Order of two Bloch levels at Γ in a hexagonal lattice with space group P3̄1c

A particle in the infinite continuum has H = −∇² + V, with

V = 0.1 C₁ + 0.1 C₂ + 0.05 C₃
C₁ = cos x + cos y + cos(x − y)
C₂ = [sin x − sin y − sin(x − y)] sin z
C₃ = cos(2x − y + 2z) + cos(x − 2y − 2z) + cos(x + y − 2z)

The coordinates are the phases bᵢ·r of the cell's reciprocal basis, so ∇² = ∂x² + ∂x∂y + ∂y² + 0.5∂z², with energies in units of ħ²b₁²/2m. Reciprocal vectors G = (h, j, l) have integer entries, and |G|² = h² + hj + j² + 0.5l².

At Bloch vector k = (0, 0, 0), sector A is even under (x, y, z) → (−x + y, y, −z + π), and odd under (−x, −x + y, z + π). Sector B is even under (y, −x + y, −z), and odd under (−x, −x + y, z + π). Bound their lowest levels, E_A and E_B, and Δ = E_B − E_A.

Bounds are rounded outwards (lower ones down, upper ones up), and each term in a sum's upper bound is rounded up. Percentages and bounds on Δ come from the printed numbers.

Term by term V ≥ −(0.1×3 + 0.1×3 + 0.05×3) = −0.75, and subdividing the cell proves V ≥ v = −0.56.

Sector A has symmetrized waves of kinetic energy 0.5, 1, 1.5, …, of which six are needed.

function | kinetic energy t | mean square
f₁ = sin z | 0.5 | 1/2
f₂ = sin x − sin y − sin(x − y) | 1 | 3/2
f₃ = [cos x + cos y + cos(x − y)] sin z | 1.5 | 3/4
f₄ = [sin x − sin y − sin(x − y)] cos 2z | 3 | 3/4
f₅ = sin(2x − y + z) − sin(x − 2y − z) − sin(x + y − z) | 3.5 | 3/2
f₆ = sin(2x − y + 3z) − sin(x − 2y − 3z) − sin(x + y − 3z) | 7.5 | 3/2

C₁f₁ = f₃
C₂f₁ = (1/2) f₂ − (1/2) f₄
C₃f₁ = −(1/2) f₅ + (1/2) f₆
Vf₁ = 0.05 f₂ + 0.1 f₃ − 0.05 f₄ − 0.025 f₅ + 0.025 f₆

So f₁ has energy θ = 0.5, and squared couplings (after normalization) w₂ = 0.05²×3 = 0.0075, w₃ = 0.1²×(3/2) = 0.015, w₄ = 0.05²×(3/2) = 0.00375, w₅ = 0.025²×3 = 0.001875 and w₆ = 0.025²×3 = 0.001875. W = V − v is nonnegative with mean 0.56 in f₁, so Cauchy–Schwarz gives W ≥ |Wf₁⟩⟨Wf₁|/⟨f₁, Wf₁⟩ (Aronszajn). This rank-one term lifts the lowest level of −∇² + v from −0.06 to at least E, for any E between that and the next level, 0.44, at which Σ w/(t + v − E) ≤ 0.56²/(E + 0.06) − 0.56. At E = 0.37 the left side is 0.0075/0.07 + 0.015/0.57 + 0.00375/2.07 + 0.001875/2.57 + 0.001875/6.57 ≤ 0.108 + 0.027 + 0.002 + 0.001 + 0.001 = 0.139 and the right is at least 0.169, so E_A ≥ 0.37. V averages −0.1 in f₂, so f₁ + u f₂ has energy (0.5 + 0.3 u + 2.7 u²)/(1 + 3 u²), and u = −0.12 gives E_A ≤ 0.49.

Sector B starts at t = 0.5, 1.5, 3, …, of which five are needed.

function | t | mean square
g₁ = cos z | 0.5 | 1/2
g₂ = [cos x + cos y + cos(x − y)] cos z | 1.5 | 3/4
g₃ = [sin x − sin y − sin(x − y)] sin 2z | 3 | 3/4
g₄ = cos(2x − y + z) + cos(x − 2y − z) + cos(x + y − z) | 3.5 | 3/2
g₅ = cos(2x − y + 3z) + cos(x − 2y − 3z) + cos(x + y − 3z) | 7.5 | 3/2

C₁g₁ = g₂
C₂g₁ = (1/2) g₃
C₃g₁ = (1/2) g₄ + (1/2) g₅
Vg₁ = 0.1 g₂ + 0.05 g₃ + 0.025 g₄ + 0.025 g₅

Here θ = 0.5, and w₂ = 0.1²×(3/2) = 0.015, w₃ = 0.05²×(3/2) = 0.00375, w₄ = 0.025²×3 = 0.001875 and w₅ = 0.025²×3 = 0.001875. Now W has mean 0.56, and E = 0.467 lies between −0.06 and 0.94. The sum is 0.015/0.473 + 0.00375/1.973 + 0.001875/2.473 + 0.001875/6.473 ≤ 0.0318 + 0.0020 + 0.0008 + 0.0003 = 0.0349, against 0.56²/0.527 − 0.56 ≥ 0.035, so E_B ≥ 0.467. V averages 0.125 in g₂, so g₁ + u g₂ has energy (0.5 + 0.3 u + 2.4375 u²)/(1 + 1.5 u²), and u = −0.088 gives E_B ≤ 0.487.

So far −0.023 ≤ Δ ≤ 0.117, which leaves the order open. Now let P project on a sector's n functions of least kinetic energy, listed above or not. Ritz's upper bound ignores the rest. Schur's lower bound keeps the couplings to them, but lowers V to −0.56 among them. Aronszajn's lowers W = V + 0.56 ≥ 0 to WP(PWP)⁻¹PW, and also bounds the second level, which Temple's inequality needs.

sector | n | Ritz (upper) | Schur | Aronszajn | Temple | (upper − best lower)/splitting | time
A | 1 | 0.50 | 0.36 | 0.37 | −0.29 | 576% | 4 ms
A | 3 | 0.4658 | 0.4609 | 0.4610 | 0.4395 | 21% | 4 ms
A | 7 | 0.46204 | 0.46167 | 0.46168 | 0.45706 | 1.6% | 5 ms
A | 16 | 0.461719 | 0.461704 | 0.461704 | 0.461462 | 0.066% | 6 ms
A | 38 | 0.46170563 | 0.46170559 | 0.46170559 | 0.46170455 | 0.00018% | 8 ms
B | 1 | 0.500 | 0.465 | 0.467 | 0.454 | 146% | 3 ms
B | 3 | 0.48501 | 0.48416 | 0.48416 | 0.48209 | 3.8% | 5 ms
B | 7 | 0.48457 | 0.48425 | 0.48425 | 0.48282 | 1.4% | 4 ms
B | 18 | 0.4842824 | 0.4842812 | 0.4842812 | 0.4842718 | 0.0053% | 6 ms
B | 41 | 0.48428127 | 0.48428125 | 0.48428125 | 0.48428123 | 8.9×10⁻⁵% | 10 ms

Hence 0.02257562 ≤ Δ ≤ 0.02257568, and A is lower. Among all the levels at this k (uncertified), E_A is band 2 and E_B is band 3.

First-order perturbation theory gives Δ = 0, missing the splitting. Second order gives 0.5 − 0.0075/0.5 − 0.015/1 − 0.00375/2.5 − 0.001875/3 − 0.001875/7 ≈ 0.4676 for A, which is provably too high, by about 26% of |Δ|. For B it gives 0.5 − 0.015/1 − 0.00375/2.5 − 0.001875/3 − 0.001875/7 ≈ 0.4826, which is provably too low, by about 7.4% of |Δ|.

Against E_B ≈ 0.4842813, at n = 7 the Ritz value, 0.4845689, is 0.0002876 too high and the Schur bound, 0.4842580, is 0.0000233 too low. The omitted part of the state has mean kinetic energy 7.5 and mean potential −0.04 (uncertified), where the bound assumes −0.56. Giving every omitted function the least of their kinetic energies, 5.5, makes the Schur bound 0.4841200, which multiplies its error by 6.9. Using the floor −0.75 instead makes the Schur bound 0.4842485, which multiplies its error by 1.4.